Going beyond T2′ by ruling out fractions of an electron: H₉⁻ on a square lattice with spacing 2.20 Å (singlet), in 6-311G

H₉⁻, on the sites (0,0), (0,1), (1,0), (1,1), (1,2), (1,3), (1,4), (2,2), (3,2) of a square lattice with spacing 2.20 Å. Its nuclei are fixed at these points, in Å:
H1 −0.925 −4.309 0
H2 −1.734 −2.263 0
H3 1.121 −3.5 0
H4 0.312 −1.454 0
H5 −0.497 0.592 0
H6 −1.306 2.638 0
H7 −2.115 4.684 0
H8 1.549 1.401 0
H9 3.595 2.21 0
We keep all 10 electrons in 27 localized RHF/6-311G orbitals. They are 5 filled, 4 empty valence and 18 outer.

H is the Hamiltonian in these orbitals, defined by its integrals rounded to doubles, and E₀ is its lowest singlet energy, in this finite basis and not the continuum. Energies are in millihartree, measured from the Hartree–Fock energy, rounded to −4.18009 hartree. Hartree–Fock means the solution that our iterations reach, which need not be the lowest. Bounds are proved, rounding errors included, and other numbers are only computed. The bounds are rounded outwards, and the windows between them come from the printed numbers, as do percentages. A solve can stop short of its optimum, usually by under 0.1 millihartree, so two solves of the same program can differ slightly.

A lower bound L comes from a semidefinite program that writes H − L as a sum of squares, plus terms that vanish at this electron number and spin. The P, Q and G conditions supply the squares O†O in which O is a sum of terms a_p a_q (P), of terms a†_p a†_q (Q), or of terms a†_p a_q and a constant (G). The T2′ condition supplies (C + u)†(C + u) + (C + v)(C + v)†, whose three-body parts cancel. Here C is a sum of cubic terms a†_p a_q a_r, and u and v are sums of single annihilators. We use the doublet part of T2′, in which C has spin ½ and is a sum of terms E_pq a_r, where E_pq = a†_p↑ a_q↑ + a†_p↓ a_q↓. The dual program minimizes the energy over one- and two-electron density matrices that give the vanishing terms a zero mean and no allowed square a negative one. No real state need have these relaxed density matrices.

An upper bound comes from a trial state, for which we try two or more choices of orbitals and starting point, suggested by a rough solve with T2′, and keep the most promising. Apart from the bound, we compute the state's second-order perturbation correction, from a random sample of its terms if there are too many to sum. After the rough solve, each solve starts near the trial state's density matrices or from an earlier solution, so a relaxed value that hardly affects the lower bound can stay too close to the trial state's.

A selected-CI trial state of about 1 million determinants in localized orbitals gives E₀ ≤ −405.9, and second-order perturbation theory would lower its energy by 0.94. P, Q and G give E₀ ≥ −461.5, so the window between the bounds is 55.6 wide. Adding T2′ gives E₀ ≥ −426.7, a window of 20.8. The rest of T2′, and the T1 condition, whose C is a sum of terms a_p a_q a_r, would together add 10.5.

To see what the relaxed density matrices of T2′ still get wrong, we recombine the orbitals into orthonormal ones that each lie on one atom. Outer orbitals lie beyond the valence shells.
number | orbital | occupation in the trial state | relaxed
1 | s(H1) | 1.03 | 1.10
2 | s(H2) | 1.01 | 1.07
3 | s(H3) | 1.10 | 1.10
4 | s(H4) | 1.09 | 1.07
5 | s(H5) | 1.28 | 1.11
6 | s(H6) | 1.08 | 1.11
7 | s(H7) | 1.12 | 1.12
8 | s(H8) | 1.06 | 1.08
9 | s(H9) | 1.11 | 1.09
10, 11 | outer(H1) | 0.01 | 0.02
12, 13 | outer(H2) | 0.01 | 0.01
14, 15 | outer(H3) | 0.01 | 0.02
16, 17 | outer(H4) | 0.01 | 0.01
18, 19 | outer(H5) | 0.02 | 0.02
20, 21 | outer(H6) | 0.01 | 0.02
22, 23 | outer(H7) | 0.01 | 0.02
24, 25 | outer(H8) | 0.01 | 0.01
26, 27 | outer(H9) | 0.01 | 0.02

The number N_A of electrons in any set A of these orbitals has integer eigenvalues, so (N_A − k)(N_A − k − 1) ≥ 0 for every integer k. If N_A has the mean k + f, with 0 ≤ f < 1, this says that its variance is at least f(1 − f). That is a condition on the two-electron density matrix, but P, Q, G and T2′ don't always imply it. Where it fails, we let X be the sum of the most violated of these operators, and bound H − μX, which lies below H for μ ≥ 0. The bound is concave in μ, and its slope is minus the relaxed mean of X. So the first slope limits the gain, and the best μ is where that mean changes sign. We round the largest possible gains up.

Each of up to four rounds tests one or more sets that hold all the orbitals of an atom or a fragment. Later rounds skip those that were far from violated, but always keep the tightest. Each round also runs a local search over all sets from 300 random starts, but we list and use the set that this finds only if it is violated by at least 0.01, and by 15% more than the others. We start at the μ whose largest possible gain is about 45% of the distance from the bound to the trial energy with its second-order correction, and choose up to five more from the results so far and the distance that is left.

Round 1.
set | mean and variance in the trial state | relaxed | relaxed variance − f(1 − f)
A1 = {1, 10, 11}, on H1 | 1.041, 0.101 | 1.120, 0.166 | 0.166 − 0.120·0.880 = 0.060
A2 = {2, 12, 13}, on H2 | 1.026, 0.100 | 1.086, 0.142 | 0.142 − 0.086·0.914 = 0.063
A3 = {3, 14, 15}, on H3 | 1.109, 0.158 | 1.119, 0.165 | 0.165 − 0.119·0.881 = 0.060
A4 = {4, 16, 17}, on H4 | 1.101, 0.207 | 1.084, 0.175 | 0.175 − 0.084·0.916 = 0.098
A5 = {5, 18, 19}, on H5 | 1.298, 0.290 | 1.129, 0.203 | 0.203 − 0.129·0.871 = 0.091
A6 = {6, 20, 21}, on H6 | 1.097, 0.206 | 1.130, 0.208 | 0.208 − 0.130·0.870 = 0.095
A7 = {7, 22, 23}, on H7 | 1.127, 0.155 | 1.134, 0.161 | 0.161 − 0.134·0.866 = 0.045
A8 = {8, 24, 25}, on H8 | 1.076, 0.191 | 1.089, 0.179 | 0.179 − 0.089·0.911 = 0.098
A9 = {1–4, 10–17, 19}, found by a search | 4.278, 0.225 | 4.410, 0.103 | 0.103 − 0.410·0.590 = −0.139
Take X = (N_A9 − 4)(N_A9 − 5), whose relaxed mean is −0.139.
μ | largest possible gain | E₀ ≥ | gain | relaxed mean of N_A9 | of X
64 | 8.9 | −421.4 | 5.3 | 4.34 | −0.003
72 | 10.1 | −421.5 | 5.2 | 4.33 | 0.029
We keep μ = 64, which leaves a window of 15.5.

Round 2, keeping what we have subtracted so far.
set | mean and variance in the trial state | relaxed | relaxed variance − f(1 − f)
A1 | 1.041, 0.101 | 1.084, 0.139 | 0.139 − 0.084·0.916 = 0.062
A2 | 1.026, 0.100 | 1.061, 0.126 | 0.126 − 0.061·0.939 = 0.069
A3 | 1.109, 0.158 | 1.097, 0.152 | 0.152 − 0.097·0.903 = 0.064
A4 | 1.101, 0.207 | 1.095, 0.199 | 0.199 − 0.095·0.905 = 0.113
A5 | 1.298, 0.290 | 1.185, 0.243 | 0.243 − 0.185·0.815 = 0.092
A6 | 1.097, 0.206 | 1.123, 0.206 | 0.206 − 0.123·0.877 = 0.098
A7 | 1.127, 0.155 | 1.147, 0.169 | 0.169 − 0.147·0.853 = 0.044
A8 | 1.076, 0.191 | 1.086, 0.181 | 0.181 − 0.086·0.914 = 0.102
A10 = {6, 7, 20–23}, found by a search | 2.225, 0.191 | 2.270, 0.114 | 0.114 − 0.270·0.730 = −0.083
Take X = (N_A10 − 2)(N_A10 − 3), whose relaxed mean is −0.083.
μ | largest possible gain | E₀ ≥ | gain | relaxed mean of N_A10 | of X
78 | 6.5 | −420.5 | 0.9 | 2.16 | 0.043
34 | 2.9 | −419.8 | 1.6 | 2.20 | −0.012
56 | 4.7 | −419.8 | 1.6 | 2.18 | 0.018
We keep μ = 34, which leaves a window of 13.9.

Round 3, keeping what we have subtracted so far.
set | mean and variance in the trial state | relaxed | relaxed variance − f(1 − f)
A1 | 1.041, 0.101 | 1.092, 0.145 | 0.145 − 0.092·0.908 = 0.061
A2 | 1.026, 0.100 | 1.067, 0.130 | 0.130 − 0.067·0.933 = 0.067
A3 | 1.109, 0.158 | 1.108, 0.159 | 0.159 − 0.108·0.892 = 0.063
A4 | 1.101, 0.207 | 1.101, 0.202 | 0.202 − 0.101·0.899 = 0.111
A5 | 1.298, 0.290 | 1.207, 0.258 | 0.258 − 0.207·0.793 = 0.094
A6 | 1.097, 0.206 | 1.100, 0.194 | 0.194 − 0.100·0.900 = 0.104
A7 | 1.127, 0.155 | 1.104, 0.138 | 0.138 − 0.104·0.896 = 0.045
A8 | 1.076, 0.191 | 1.092, 0.187 | 0.187 − 0.092·0.908 = 0.103
A11 = {8, 9, 24–27}, found by a search | 2.201, 0.174 | 2.222, 0.123 | 0.123 − 0.222·0.778 = −0.050
Take X = (N_A11 − 2)(N_A11 − 3), whose relaxed mean is −0.050.
μ | largest possible gain | E₀ ≥ | gain | relaxed mean of N_A11 | of X
120 | 6.0 | −426.9 | −7.1 | 2.26 | 0.420
92 | 4.6 | −421.1 | −1.3 | 2.16 | 0.087
49 | 2.5 | −419.2 | 0.6 | 2.16 | 0.017
21 | 1.1 | −419.2 | 0.6 | 2.19 | −0.010
36 | 1.8 | −419.1 | 0.7 | 2.17 | 0.007
We keep μ = 36, which leaves a window of 13.2.

Round 4, keeping what we have subtracted so far.
set | mean and variance in the trial state | relaxed | relaxed variance − f(1 − f)
A1 | 1.041, 0.101 | 1.099, 0.150 | 0.150 − 0.099·0.901 = 0.061
A2 | 1.026, 0.100 | 1.069, 0.131 | 0.131 − 0.069·0.931 = 0.067
A3 | 1.109, 0.158 | 1.117, 0.165 | 0.165 − 0.117·0.883 = 0.062
A4 | 1.101, 0.207 | 1.111, 0.209 | 0.209 − 0.111·0.889 = 0.110
A5 | 1.298, 0.290 | 1.216, 0.265 | 0.265 − 0.216·0.784 = 0.096
A6 | 1.097, 0.206 | 1.107, 0.200 | 0.200 − 0.107·0.893 = 0.104
A7 | 1.127, 0.155 | 1.112, 0.144 | 0.144 − 0.112·0.888 = 0.045
A8 | 1.076, 0.191 | 1.071, 0.175 | 0.175 − 0.071·0.929 = 0.109
A12 = {1–3, 10–14, 16, 17}, found by a search | 3.187, 0.199 | 3.298, 0.195 | 0.195 − 0.298·0.702 = −0.014
Take X = (N_A12 − 3)(N_A12 − 4), whose relaxed mean is −0.014.
μ | largest possible gain | E₀ ≥ | gain | relaxed mean of N_A12 | of X
380 | 5.4 | −12609.3 | −12190.2 | 9.99 | 41.921
89 | 1.3 | −522.4 | −103.3 | 8.53 | 31.307
80 | 1.2 | −448.9 | −29.8 | 3.55 | 1.769
63 | 0.9 | −430.9 | −11.8 | 3.39 | 0.664
44 | 0.7 | −422.9 | −3.8 | 3.31 | 0.253
28 | 0.4 | −420.1 | −1.0 | 3.28 | 0.106
No try gains enough to keep, so we stop.
The best μ is smaller than any of these, and could gain at most 0.4.

So the best try gives E₀ ≥ −419.1, and these inequalities have closed 37% of the window that T2′ left. Using T1 and the rest of T2′ instead does better, and gives −416.2 ≤ E₀ ≤ −405.9. We haven't combined the two.